Boundary terms in a cluster bound for the periodic Anderson model on the simple cubic lattice at n = 2

Spin-½ electrons move on an infinite three-dimensional lattice. Each site i also has a second orbital, labelled i′. The bond vectors, in the lattice basis, are (1,0,0), (0,1,0), (0,0,1). Each site has six bonds.

  H = −Σ_bonds t T_ij + Σ_sites [U₂ d_i′ + ε′ n_i′ − v T_ii′],

with T_ij = Σ_σ (c†_iσ c_jσ + h.c.), n_i = n_i↑ + n_i↓ and d_i = n_i↑ n_i↓. Here t = 1, U₂ = 8, ε′ = −2 and v = 2. There are n = 2 electrons per site, and e is the ground-state energy per site.

Take the cluster 000 001 010, with sites numbered 1 to 3 in that order. Sites are named by position, so 100 is the site at (1,0,0). Which equalities between the means of equivalent operators raise its lower bound on e most, once the weights of H's own terms are optimized?

Bounds are rounded outwards (lower ones down, upper ones up). Gaps and percentages come from the printed numbers.

Averaging a ground state over the lattice's symmetries keeps its energy and gives equivalent terms equal means. So if a cluster operator h has the same total coefficient, for each type of term, as one cell of H − μ Σ (n_i + n_i′), then e − 2μ = ⟨h⟩, which is at least the lowest level λ of h over all sectors of particle number and Sᶻ. Each bound has its own best μ, and a cluster's means refer to a mixture of the lowest states of h with the right density. The cluster has the bonds 12 13. Equal weights give
  h = −(2/3)(T_11′ + T_22′ + T_33′) − 1.5(T_12 + T_13) + (8/3)(d_1′ + d_2′ + d_3′) − (2/3)(n_1′ + n_2′ + n_3′) − μ[(1/3)(n_1 + n_1′ + n_2 + n_2′ + n_3 + n_3′)],
and e ≥ −7.3457 at μ ≈ 0.00. The largest sector has 400 states. Some of the means that should agree are (uncertified)
  d_1′ 0.024, d_2′ 0.051;
  n_1′ 0.969, n_2′ 0.896;
  T_11′ 0.577, T_22′ 1.141;
  n_1 1.020, n_2 1.110.
The optimized weights, at μ = 0.29, round to
  h = −1.93 T_11′ − 0.07(T_22′ + T_33′)/2 − 3(T_12 + T_13)/2 + 7.62 d_1′ + 0.38(d_2′ + d_3′)/2 − 2.19 n_1′ − 0.1(n_2′ + n_3′)/2 − 0.3 n_1 + 0.01(n_2 + n_3)/2.
With 0, 1, 2, … electrons the lowest levels are about 0.00, −3.80, −6.90, −7.48, −7.55, −7.606, −7.613, −7.583, −7.44, −7.29, −6.21, −3.25, 2.84. The proved minimum gives e ≥ −7.6130 + 0.29 × 2 = −7.0330.

Upper bounds come from trial states. Uncorrelated sites, filled at random so as to minimize just the on-site terms, have energy about −4.6468. A Hartree–Fock state in a doubled cell (local spins up to 0.35 per orbital, hardly any net spin) gives e ≤ −5.0804. Separate rods holding 1/2 of the bonds, in matrix-product states of bond dimension 50, give e ≤ −5.0291. A gap is the distance from a lower bound to −5.0804, relative to the energy −4.6468 + 5.0804 = 0.4336 gained over the uncorrelated sites.

If operators F and G are equivalent in the lattice, a multiple of F − G may be added to h, and the best one forces ⟨F⟩ = ⟨G⟩. Below, operators are averaged over the permutations generated by (2 3). We write S_i for the spin at i, X_ij = Σ_σ (c†_iσ c_jσ + h.c.) n_i,−σ, Y_ij = Σ_σ (c†_iσ c_jσ + h.c.)(n_i,−σ − n_j,−σ)², S_ij = ½ c†_i σ c_j + h.c. (σ being the Pauli matrices) and R_kij = c†_k↑ c†_k↓ (c_i↓ c_j↑ + c_j↓ c_i↑) + h.c. For the five types of operator whose means disagree most, among simple ones on up to three orbitals, imposing just the most violated relation gives
  S_2′·S_1′2 − S_1′·S_12′, with mean 0.204: e ≥ −7.0303;
  n_2 S_1·S_1′ − n_1 S_2·S_2′, with mean 0.145: e ≥ −6.9897;
  S_1·S_1′ − S_2·S_2′, with mean 0.130: e ≥ −6.9754;
  n_2′ S_1·S_1′ − n_1′ S_2·S_2′, with mean 0.114: e ≥ −6.9832;
  X_1′2 − X_2′1, with mean 0.114: e ≥ −6.9975.
Each step below makes such trials and keeps the best, reoptimizing all coefficients. An arrow is a translation, and ~ another symmetry.
step | F | G | their sites | ⟨F⟩, ⟨G⟩ before | both after | lower bound | its rise as a share of the starting gap
1 | S_1·S_1′ | S_2·S_2′ | 000 → 001 | −0.125, −0.255 | −0.143 | −6.9754 | 2.9%
2 | X_1′2 | X_2′1 | 000 001 ~ 001 000 | 0.118, 0.067 | 0.109 | −6.9643 | 0.6%
3 | T_12′ | T_1′2 | 000 001 ~ 000 001 | 0.031, −0.095 | −0.064 | −6.9168 | 2.4%
4 | Y_22′ | Y_11′ | 001 → 000 | 0.664, 0.553 | 0.543 | −6.9107 | 0.3%
5 | X_1′2′ | X_2′1′ | 000 001 ~ 001 000 | −0.131, −0.180 | −0.136 | −6.9087 | 0.1%
6 | n_1 T_1′2 | n_2 T_12′ | 000 001 ~ 001 000 | −0.317, −0.337 | −0.319 | −6.9064 | 0.1%
7 | n_1 S_1′·S_2 | n_2 S_1·S_2′ | 000 001 ~ 001 000 | 0.065, 0.025 | 0.018 | −6.9046 | 0.1%
8 | R_212′ | R_11′2 | 001 000 ~ 000 001 | 0.246, 0.233 | 0.236 | −6.9032 | 0.1%
9 | S_2′·S_12 | S_1′·S_12 | 001 000 ~ 000 001 | 0.023, 0.007 | 0.011 | −6.9014 | 0.1%
10 | d_1 | d_2 | 000 → 001 | 0.270, 0.262 | 0.269 | −6.9011 | 0.02%
11 | S_2·S_12′ | S_1·S_1′2 | 001 000 ~ 000 001 | −0.154, −0.157 | −0.156 | −6.9010 | 0.01%

At step 2 the largest mismatch, 0.059 between X_12′ and X_21′, would have gained 0.0011, against 0.0111 for the one kept.

Optimizing the weights of H's terms imposes 4 relations and gives −7.0330. Whole families (on any orbitals, primed or not), with P_ij = c†_i↑ c†_i↓ c_j↓ c_j↑ + h.c., add to that:
family | more relations | lower bound | share of that gap closed
+ n_k S_i·S_j | 6 | −6.9749 | 3.0%
+ S_i·S_j | 2 | −6.9754 | 2.9%
+ X_ij | 6 | −6.9846 | 2.5%
+ P_ij | 2 | −6.9998 | 1.7%
+ n_i d_j | 6 | −7.0010 | 1.6%
+ n_i n_j | 2 | −7.0042 | 1.5%
+ n_k n_i n_j | 2 | −7.0057 | 1.4%
+ d_k T_ij | 6 | −7.0077 | 1.3%
+ Y_ij | 2 | −7.0116 | 1.1%
+ d_k S_i·S_j | 6 | −7.0119 | 1.1%
+ n_k T_ij | 6 | −7.0162 | 0.9%
+ d_i d_j | 2 | −7.0171 | 0.8%
+ d_i | 1 | −7.0204 | 0.6%
+ T_ij | 1 | −7.0221 | 0.6%
+ S_k·S_ij | 6 | −7.0228 | 0.5%
+ R_kij | 6 | −7.0249 | 0.4%
+ the families on up to two orbitals together | 24 | −6.9057 | 6.5%
+ the families on up to three orbitals together | 62 | −6.8986 | 6.9%
The first eight families' largest mismatches at the optimized weights are n_2 S_1·S_1′ −0.133 against n_1 S_2·S_2′ −0.278; S_1·S_1′ −0.125 against S_2·S_2′ −0.255; X_1′2 0.128 against X_2′1 0.014; P_12′ −0.0002 against P_1′2 −0.022; n_2 d_1 0.190 against n_1 d_2 0.129; n_1 n_2′ 0.995 against n_1′ n_2 0.971; n_1 n_2 n_2′ 0.798 against n_1 n_1′ n_2 0.747; d_1 T_22′ 0.230 against d_2 T_11′ 0.159.
The last row took 8 s from a warm start, and the eleven chosen relations reach 98% of its gain over their starting point.

The gap 1.8182 of the best bound splits among the terms of H by the difference of their uncertified means:
term | coefficient per site | mean in the bound | in the best trial state | part of the gap
d_i′ | 8 | 0.03351 | 0.07021 | 0.294
n_i′ | −2 | 0.94903 | 0.87748 | 0.143
T_ii′ | −2 | 0.78527 | 1.19003 | −0.810
T_ij | −3 | 1.23267 | 0.50238 | 2.191

Result: −6.8986 ≤ e ≤ −5.0804, a gap of 419%. The lower bound comes from adding the families on up to three orbitals together, by a separate certificate that is not shown.